The Ising ferromagnet in a field on a two-dimensional net with coordination 4 and 5, from its Lee–Yang zeros

The infinite net has sites A, B and C in each cell (r₁,r₂). The bonds are A–A(0,1), A–B(−1,0), A–C, A–C(0,−1), B–B(0,1), B–C, C–C(0,1) and their translates, where a bare letter means cell 0. Relative to all spins up, each bond of unlike spins has weight u = e^(−2βJ) = 3/5, and each down spin z = e^(−2βh) = 1/2. Bound p = lim (ln Z)/N per site.

Bounds, including that on the zeros' angle, are rounded outwards (lower ones down, upper ones up). Gaps come from the printed numbers.

By Lee and Yang all zeros lie at z = e^(iθ), so p is the mean of g(x) = ½ ln(1/4 + (1/2)x) over x = 2 − 2cos θ in [0, 4], and g's derivatives alternate in sign. The cluster expansion p = Σ bₖzᵏ gives cₖ = ⟨cos kθ⟩ = −k bₖ, and then ⟨x⟩ = 2 − 2c₁, ⟨x²⟩ = 6 − 8c₁ + 2c₂, and so on.

A cell has one site of coordination 4 and two sites of coordination 5, seven bonds, two triangles and four four-rings. Expanding the density of down spins on Weitz's tree of self-avoiding walks gives, per cell of three sites:
3b₁ = u⁴ + 2u⁵, so c₁ = −297/3125
3b₂ = u⁶ + 2u⁷ + (5/2)u⁸ − 2u⁹ − 5u¹⁰, so c₂ ≈ −0.06283
3b₃ = u⁸ + 6u⁹ + 5u¹⁰ − 4u¹¹ − (50/3)u¹² − 20u¹³ + 11u¹⁴ + (56/3)u¹⁵, so c₃ ≈ −0.04798
3b₄ = 5u¹⁰ + 12u¹¹ + (29/2)u¹² − 10u¹³ − 70u¹⁴ − 78u¹⁵ + (45/4)u¹⁶ + 142u¹⁷ + 121u¹⁸ − 66u¹⁹ − (165/2)u²⁰, so c₄ ≈ −0.04427
3b₅ = 4u¹¹ + 13u¹² + 36u¹³ + 29u¹⁴ − 70u¹⁵ − 208u¹⁶ − 308u¹⁷ − 5u¹⁸ + 724u¹⁹ + (4281/5)u²⁰ − 68u²¹ − 1096u²² − 718u²³ + 411u²⁴ + (2002/5)u²⁵, so c₅ ≈ −0.04207
3b₆ = 6u¹² + 18u¹³ + 40u¹⁴ + 68u¹⁵ + (85/2)u¹⁶ − 248u¹⁷ − (2561/3)u¹⁸ − 894u¹⁹ + (609/2)u²⁰ + (7994/3)u²¹ + 4589u²² + 894u²³ − (21101/3)u²⁴ − 8106u²⁵ + 734u²⁶ + (24646/3)u²⁷ + (8467/2)u²⁸ − 2612u²⁹ − (6188/3)u³⁰, so c₆ ≈ −0.04048
The next cₖ are about −0.0378, −0.0350, −0.0315.

For k = 0, 1, …, the moments mₖ = ⟨xᵏ⟩ begin 1, 6844/3125, 2591664/390625, then about 22.1932, 77.8051, 280.354. The means of (4 − x)xᵏ begin 5656/3125, 830336/390625, then about 4.34544, 10.9677, 30.8660. These means, and the rules and series below, use the unrounded cₖ.

A Gauss, Radau or Lobatto rule replaces the spectrum by a few weighted nodes with the same moments up to order K, fixing none, one or both ends of x's range as nodes. The others are the roots of a polynomial that is orthogonal under the weight which vanishes at those ends. The rule integrates a Hermite interpolant of g, whose remainder has one sign, so rules with a node at 0 give lower bounds and the others upper bounds.
K = 1: Lobatto gives 0.4525 g(0) + 0.5475 g(4) ≈ −0.314 + 0.222, so p ≥ −0.092.
   Gauss gives g(2.190), so p ≤ 0.149.
K = 2: Radau gives 0.2771 g(0) + 0.7229 g(3.029) ≈ −0.192 + 0.205, so p ≥ 0.013.
   Radau gives 0.6406 g(1.174) + 0.3594 g(4) ≈ −0.057 + 0.146, so p ≤ 0.089.
K = 3: Lobatto gives 0.1925 g(0) + 0.5317 g(2.044) + 0.2758 g(4) ≈ −0.1334 + 0.0640 + 0.1118, so p ≥ 0.042.
   Gauss, from the roots of x² − 4.1686x + 2.4949, gives 0.4611 g(0.7244) + 0.5389 g(3.444) ≈ −0.113 + 0.183, so p ≤ 0.070.
K = 4: Radau, from the roots of x² − 5.049x + 5.162, gives 0.1431 g(0) + 0.4162 g(1.424) + 0.4407 g(3.625) ≈ −0.0992 − 0.0081 + 0.1595, so p ≥ 0.052.
   Radau, from the roots of x² − 3.1716x + 1.3240, gives 0.3555 g(0.4946) + 0.4262 g(2.677) + 0.2183 g(4) ≈ −0.1242 + 0.0986 + 0.0885, so p ≤ 0.063.

Gaps are relative to the last row's midpoint, p ≈ 0.0585.
K | p ≥ | p ≤ | gap/p
5 | 0.0559 | 0.0604 | 7.7%
6 | 0.0574 | 0.0593 | 3.2%
7 | 0.05803 | 0.05884 | 1.4%
8 | 0.05829 | 0.05865 | 0.62%
9 | 0.05841 | 0.05857 | 0.27%
These rules and 9 exact moments took 1 s. Up to K = 1 the lower rules don't beat the trivial p ≥ 0. The cluster expansion begins with about 0.04752 + 0.007854 + 0.001999 + 0.0006917 ≈ 0.05806. Over a range of z, until the bounds grow wide, K = 8 gives:
z | p ≥ | p ≤
1/10 | 0.009835 | 0.009836
1/4 | 0.026026 | 0.026028
1/2 | 0.05829 | 0.05865
3/4 | 0.096 | 0.108

The magnetization is M = ⟨(3/4)/(1/4 + (1/2)x)⟩. That function's derivatives have the opposite signs, so the K = 9 rules swap sides and give 0.8498 ≤ M ≤ 0.8529. The lowest node of the upper rule for p, x = 0.160, proves that zeros come within 0.403 radians of z = 1.